Temple's bound with a proved gap for a 16-site piece of the square lattice in the Hubbard model

The sites, with one orbital each, lie on a square grid:

 1   2
 3   4   5   6
     7   8   9  10
    11  12  13  14
        15  16

The 22 nearest-neighbour bonds are 1–2, 3–4–5–6, 7–8–9–10, 11–12–13–14, 15–16, 1–3, 2–4, 4–7, 5–8, 6–9, 7–11, 8–12, 9–13, 10–14, 12–15 and 13–16. The Hamiltonian is H = −t Σ hᵢⱼ + U Σ nᵢ↑nᵢ↓, where hᵢⱼ = Σσ (c†ᵢσ cⱼσ + h.c.) hops along a bond. Here t = 1 and U = 4, so energies are in units of t.

With three electrons and total spin 1/2, this finite lattice model has 1,360 multiplets, with energies E₀ ≤ E₁ ≤ …. We bound E₀ from both sides, using only products of the Hamiltonian with vectors.

Bounds are rounded outwards: lower ones (including Temple's ρ) down, and upper ones (the mean energies) up. Differences and percentages come from the printed numbers.

Temple's inequality says that a state with mean energy m and variance σ² gives E₀ ≥ m − σ²/(ρ − m), provided that m < ρ ≤ E₁. It follows from ⟨(H − E₀)(H − ρ)⟩ ≥ 0. A Ritz value for E₁ is an upper bound, so it can't serve as ρ. But the repulsion is positive, so no level Eⱼ falls as U grows, and at U = 0 all are known. The one-electron levels are ±3.1053, ±2.3437, ±1.7321, ±1.6134, ±1, ±0.5110 and 0 (four times). Listing their occupations from the lowest up, the free doublets begin:

level | occupations | energy
E₀ | 21 | −8.5543
E₁ | 201 | −7.9427
E₂ | 2001 | −7.8240
E₃ | 12 | −7.7927
E₄ | 20001 | −7.2106
E₅–E₆ | 111 | −7.1811

So ρ = −7.943 is valid at U = 4. The trial states are Lanczos vectors grown from the free ground doublet, which has Σ⟨nᵢ↑nᵢ↓⟩ = 0.0003 + 2×0.0012 + 0.0180 + 2×0.0109 + 2×0.0019 + 0.0306 + 2×0.0225 + 2×0.0017 + 0.0273 + 2×0.0020 = 0.1566, and so m ≈ −8.5543 + 4×0.1566. The tridiagonal matrix begins with −7.93, 1.77, −0.82, −1.06, −0.07 on its diagonal and 1.45, 2.93, 3.18, 3.28 beside it. Lehmann's bound is Temple's for the vector of the same Krylov space that makes it highest. Widths are shares of the 0.254 that m gains in all.

Lanczos steps | m ≥ E₀ | σ² | ρ − m | Temple | width | Lehmann | width
0 | −7.927 | 2.11 | −0.016 | no bound | – | no bound | –
1 | −8.140 | 0.181 | 0.197 | −9.06 | 362% | −9.00 | 339%
2 | −8.168 | 0.0431 | 0.225 | −8.36 | 76% | −8.33 | 64%
3 | −8.1765 | 0.0149 | 0.2335 | −8.241 | 25% | −8.221 | 18%
4 | −8.1789 | 0.00555 | 0.2359 | −8.203 | 9.5% | −8.194 | 5.9%
6 | −8.18053 | 0.00216 | 0.23753 | −8.1897 | 3.6% | −8.1844 | 1.5%
8 | −8.1811 | 0.000669 | 0.2381 | −8.1840 | 1.1% | −8.1823 | 0.47%
10 | −8.18127 | 0.000141 | 0.23827 | −8.18187 | 0.24% | −8.18155 | 0.11%
12 | −8.181304 | 0.000017 | 0.238304 | −8.181376 | 0.028% | −8.181349 | 0.018%

Taking E₀ ≈ −8.181304, after two steps the upper bound is off by 0.013 and Temple's by 0.18. The inequality allows the admixed states to sit at ρ, 0.238 above E₀, while their typical excitation energy σ²/(m − E₀) is 0.0431/0.013 ≈ 3.3. The numerical E₁ ≈ −7.558 in place of ρ would narrow Temple's last bracket by a factor of 2.62. Temple's last bound is −8.181376, and Lehmann's best gives −8.181349 ≤ E₀ ≤ −8.181304. This doublet is nondegenerate, with the next at least 0.238304 higher.